⁴⁸Ca in the f7/2–p3/2–p1/2–f5/2 shell model with a Gaussian force, spin 0

⁴⁸Ca is modelled as eight neutrons outside an inert ⁴⁰Ca core, in the finite basis of the orbits 0f7/2, 1p3/2, 1p1/2 and 0f5/2 at ε = 0, 2.1, 4 and 6.5 MeV. They interact only through the force v exp(−r₁₂²/b²), for oscillator orbitals of length b, with v = −24 MeV in spin singlets and −6 MeV in triplets. Bound E, the lowest of the 347 levels with spin I = 0.

Bounds are rounded outwards (lower ones down, upper ones up). Gaps come from the printed numbers, and each set of other percentages is rounded to sum to 100%, counting any unlisted rest.

Some diagonal elements of the interaction V, in MeV:
f7/2–f7/2, J = 0, 2, 4, 6: −1.77, −0.86, −0.46, −0.36
f7/2–p3/2, J = 2…5: −1.09, −0.33, −0.47, −0.22
f7/2–p1/2, J = 3, 4: −0.27, −0.63
p3/2–p3/2, J = 0, 2: −1.55, −0.61
p3/2–p1/2, J = 1, 2: −0.22, −1.01
p1/2–p1/2, J = 0: −0.88
Between J = 0 pairs in f7/2, p3/2, p1/2, f5/2, V ≈ [−1.77, −0.55, −0.35, −1.15; −0.55, −1.55, −0.94, −0.44; −0.35, −0.94, −0.88, −0.35; −1.15, −0.44, −0.35, −1.44].

Average over all determinants of (f7/2)⁸. Pair counts times means of the unrounded V are 28·(−0.5306) for f7/2–f7/2. With Σε = 0, this centroid, taken without regard to spin, is −14.86.

H is the sum over 28 pairs of V + (ε₁ + ε₂)/7, whose lowest eigenvalues are at least −2.773 (J = 0), −1.850 (J = 2), −1.224 (J = 4) and −0.984 (J = 0). So E ≥ 28·(−2.773) ≥ −77.65. By Yang's bound one pair state holds at most 8·14/(2·20) = 14/5 pairs, so filling the multiplets gives E ≥ (14/5)·(−2.773) + 14·(−1.850) + (56/5)·(−1.224) ≥ −47.38.

Minimizing ⟨H⟩ over two-body density matrices that obey necessary conditions gives a lower bound. Coupled to good angular momentum, the matrix has 94 entries, with ⟨I²⟩ = 0. D, Q and G require ⟨O†O⟩ ≥ 0 for O = aa, a†a† and a†a, and T1 and T2 require ⟨O†O + OO†⟩ ≥ 0 for a†a†a† and a†a†a, in blocks labelled by the rank of O. Where a row's optimum clearly violates a block not yet imposed, one is named.
conditions | blocks, largest size | E ≥ | gap | violated eigenvalue | time
D | 7, 8 | −53.1169 | 1114% | G(1): −3.0 | 40 ms
DQ | 14, 8 | −53.1169 | 1114% | G(1): −3.0 | 70 ms
DG | 15, 13 | −15.5440 | 6.0% | Q(0): −0.012 | 0.2 s
DQG | 22, 13 | −15.5402 | 5.9% | T2(1/2): −0.024 | 0.2 s
+T1 | 31, 28 | −15.4799 | 4.1% | T2(3/2): −0.0078 | 0.5 s
+T2 | 41, 89 | −15.3460 | 0.17% | – | 4 s
From above, seniority 0 (20 states, 20 ms) gives −15.1634 and diagonalization (12,022 states, 2 s) gives −15.3404. So −15.3460 ≤ E ≤ −15.3404 MeV, with the lower bound from the +T2 row, whose own certificate isn't printed. Gaps to that upper bound are shares of 3.39 MeV, the depth of V's lowest eigenvalue.

In the trial state, the DQG certificate's squares make up its gap of 0.1998 MeV (G 63%, D 36%, Q 1%). Of its 8 G blocks, these matter most. Listed, from unrounded values, are the lowest eigenvalue at the DQ optimum, the MeV lost if the block is dropped, its squares' value in the trial state, and the main transitions in its leading square (where that is well determined).
block | eigenvalue | loss | value | transitions
(1) | −2.96 | 7.2 | 0.02 | –
(3) | −2.96 | 0.33 | 0.05 | 32% f5/2→f7/2, 21% p1/2→f7/2, 18% f7/2→f7/2
(2) | −2.68 | 0.24 | 0.04 | 62% f5/2→f7/2, 21% p3/2→f7/2, 6% p1/2→p3/2
(4) | −1.63 | 0.027 | 0.01 | 78% f5/2→f7/2, 17% p1/2→f7/2

The orbits' occupations (uncertified), and the number of pairs in the fullest J = 0 state:
optimum | f7/2 | p3/2 | p1/2 | f5/2 | pairs
DQ | 3.57 | 1.97 | 0.81 | 1.65 | 16.77
DQG | 7.78 | 0.13 | 0.03 | 0.06 | 1.06
+T1 | 7.77 | 0.15 | 0.03 | 0.05 | 1.08
+T2 | 7.83 | 0.10 | 0.02 | 0.05 | 1.07
seniority 0 | 7.84 | 0.11 | 0.02 | 0.03 | 1.11
diagonalization | 7.84 | 0.10 | 0.02 | 0.05 | 1.07

With ⟨H⟩ ≤ −15.33 (just above the upper bound) added, the last rung proves that the lowest state has, on average, 7.74 to 7.90 nucleons in f7/2, 0.05 to 0.18 in p3/2, 0.00 to 0.04 in p1/2 and 0.02 to 0.08 in f5/2. So f7/2 holds at least 0.10 fewer than the 8 of simple filling.